The order of the levels of a spiked oscillator

In the continuum in three dimensions, H = −∇² + V(r) (ħ = 1, mass ½), with V(r) = r² + 100/r³. A level's label starts with its number of radial nodes plus one. In what order do the lowest levels come, and how short a proof does each step have?

Bounds are rounded outwards (lower ones down, upper ones up), and each staircase's heights away from the curve that it bounds, sometimes with an extra margin. Gaps between levels come from the printed numbers.

At a fixed energy ε, the reduced radial function obeys w″ = Qw, with Q = ℓ(ℓ + 1)/r² + (V − ε). By Sturm's theorem its zeros count the sector's levels below ε, and raising Q can only remove zeros. So a staircase above Q can prove that one level is below ε, and a staircase below Q that the next is above. The table lists consecutive levels from a validated integration, with the running number of states, not counting spin. It then gives the uncertified kinetic energy, the gap to the next level, between the middles of their intervals and relative to the lower one's kinetic energy, a separating ε, and the fewest steps found for the two staircases, with at most 60 each and round radii.

level | E between | states | ⟨T⟩ | gap | ε | steps
1s | 14.639 and 14.640 | 1 | 1.15 | 23% | – | none found
1p | 14.899 and 14.900 | 4 | 1.41 | 36% | 15.2 | 23 + 24
1d | 15.407 and 15.408 | 9 | 1.89 | 39% | 15.8 | 18 + 13
1f | 16.147 and 16.148 | 16 | 2.58 | 37% | 16.6 | 16 + 8
1g | 17.093 and 17.094 | 25 | 3.43 | 33% | 17.7 | 12 + 8
1h | 18.218 and 18.219 | 36 | 4.39 | 19% | 18.6 | 18 + 25
2s | 19.035 and 19.036 | 37 | 3.32 | 7.5% | – | none found
2p | 19.283 and 19.284 | 40 | 3.56 | 6.0% | – | none found
1i | 19.495 and 19.496 | 53 | 5.44 | – | – | –

Two of these pairs of staircases are written out below. On a step of height ±k², let a be k times its length. Then y = w′/w becomes k(y + k tanh a)/(k + y tanh a) for +k², and k(y − k tan a)/(k + y tan a) for −k². w starts at zero, and the last step adds a zero if it's entered with y < −k. A wall is an infinitely high step, which starts w at zero or ends the count. Each row gives the radius where a step ends, its height (proved in interval arithmetic), a, the new y and the zeros so far. The proof itself uses unrounded a and y.

For 1f < 16.6, Q = 100/r³ + 12/r² − 16.6 + r², and a staircase above Q must give at least one zero:
r | height | a | y | zeros
1.55 | wall | – | ∞ | 0
1.9 | 17.66 | 1.471 | 4.671 | 0
2.1 | 4.92 | 0.4436 | 2.980 | 0
2.25 | 1.33 | 0.1730 | 2.203 | 0
2.4 | −0.38 | 0.09247 | 1.612 | 0
2.55 | −1.52 | 0.1849 | 1.110 | 0
2.7 | −2.22 | 0.2235 | 0.6593 | 0
3 | −2.56 | 0.4800 | −0.1430 | 0
3.2 | −2.13 | 0.2919 | −0.5991 | 0
3.4 | −1.45 | 0.2408 | −1.019 | 0
3.6 | −0.57 | 0.1510 | −1.428 | 0
3.8 | 0.5 | 0.1414 | −1.854 | 0
4 | 1.72 | 0.2623 | −2.381 | 0
4.3 | 3.8 | 0.5848 | −3.794 | 0
5.2 | 11.6 | 3.065 | 3.693 | 1
∞ | wall | – | – | 1

For 1g > 16.6, Q = 100/r³ + 20/r² − 16.6 + r², and a staircase below Q must give no zeros:
r | height | a | y | zeros
1.95 | 5.94 | 4.753 | 2.438 | 0
2.25 | 1.19 | 0.3273 | 1.631 | 0
2.5 | −0.76 | 0.2179 | 1.017 | 0
3.3 | −1.72 | 1.049 | −0.5388 | 0
3.5 | −1.1 | 0.2098 | −0.8557 | 0
3.8 | −0.39 | 0.1873 | −1.316 | 0
4.1 | 1.04 | 0.3059 | −1.642 | 0
∞ | 2.85 | – | k ≈ 1.688 | 0

For 1h < 18.6, Q = 100/r³ + 30/r² − 18.6 + r², and a staircase above Q must give at least one zero:
r | height | a | y | zeros
1.6 | wall | – | ∞ | 0
1.9 | 20.1 | 1.345 | 5.136 | 0
2.1 | 7.9 | 0.5621 | 3.401 | 0
2.25 | 3.42 | 0.2774 | 2.605 | 0
2.4 | 1.17 | 0.1622 | 2.003 | 0
2.55 | −0.39 | 0.09367 | 1.494 | 0
2.65 | −1.45 | 0.1204 | 1.173 | 0
2.8 | −1.93 | 0.2084 | 0.7457 | 0
3.2 | −2.37 | 0.6158 | −0.2559 | 0
3.4 | −1.9 | 0.2757 | −0.6817 | 0
3.5 | −1.56 | 0.1249 | −0.9002 | 0
3.6 | −1.18 | 0.1086 | −1.120 | 0
3.7 | −0.74 | 0.08602 | −1.345 | 0
3.9 | 0.27 | 0.1039 | −1.764 | 0
4.1 | 1.45 | 0.2408 | −2.263 | 0
4.4 | 3.49 | 0.5604 | −3.416 | 0
5.2 | 10.27 | 2.564 | 4.665 | 1
∞ | wall | – | – | 1

For 2s > 18.6, Q = 100/r³ − 18.6 + r², and a staircase below Q must give at most one zero:
r | height | a | y | zeros
1.5 | 13.27 | 5.464 | 3.643 | 0
1.65 | 6.38 | 0.3789 | 2.994 | 0
1.75 | 3.12 | 0.1766 | 2.548 | 0
1.85 | 0.61 | 0.07810 | 2.080 | 0
1.95 | −1.32 | 0.1149 | 1.611 | 0
2.05 | −2.8 | 0.1673 | 1.142 | 0
2.15 | −3.92 | 0.1980 | 0.6679 | 0
2.25 | −4.76 | 0.2182 | 0.1725 | 0
2.35 | −5.38 | 0.2319 | −0.3689 | 0
2.45 | −5.8 | 0.2408 | −0.9979 | 0
3.2 | −6.24 | 1.873 | 3.072 | 1
3.3 | −5.31 | 0.2304 | 1.928 | 1
3.4 | −4.93 | 0.2220 | 1.193 | 1
3.5 | −4.5 | 0.2121 | 0.6566 | 1
3.6 | −4.02 | 0.2005 | 0.2336 | 1
3.7 | −3.5 | 0.1871 | −0.1178 | 1
3.8 | −2.94 | 0.1715 | −0.4197 | 1
3.9 | −2.34 | 0.1530 | −0.6845 | 1
4 | −1.71 | 0.1308 | −0.9198 | 1
4.1 | −1.04 | 0.1020 | −1.128 | 1
4.2 | −0.34 | 0.05831 | −1.310 | 1
4.4 | 0.38 | 0.1233 | −1.670 | 1
4.6 | 1.93 | 0.2778 | −1.919 | 1
5.2 | 3.58 | 1.135 | −2.168 | 1
∞ | 9.15 | – | k ≈ 3.025 | 1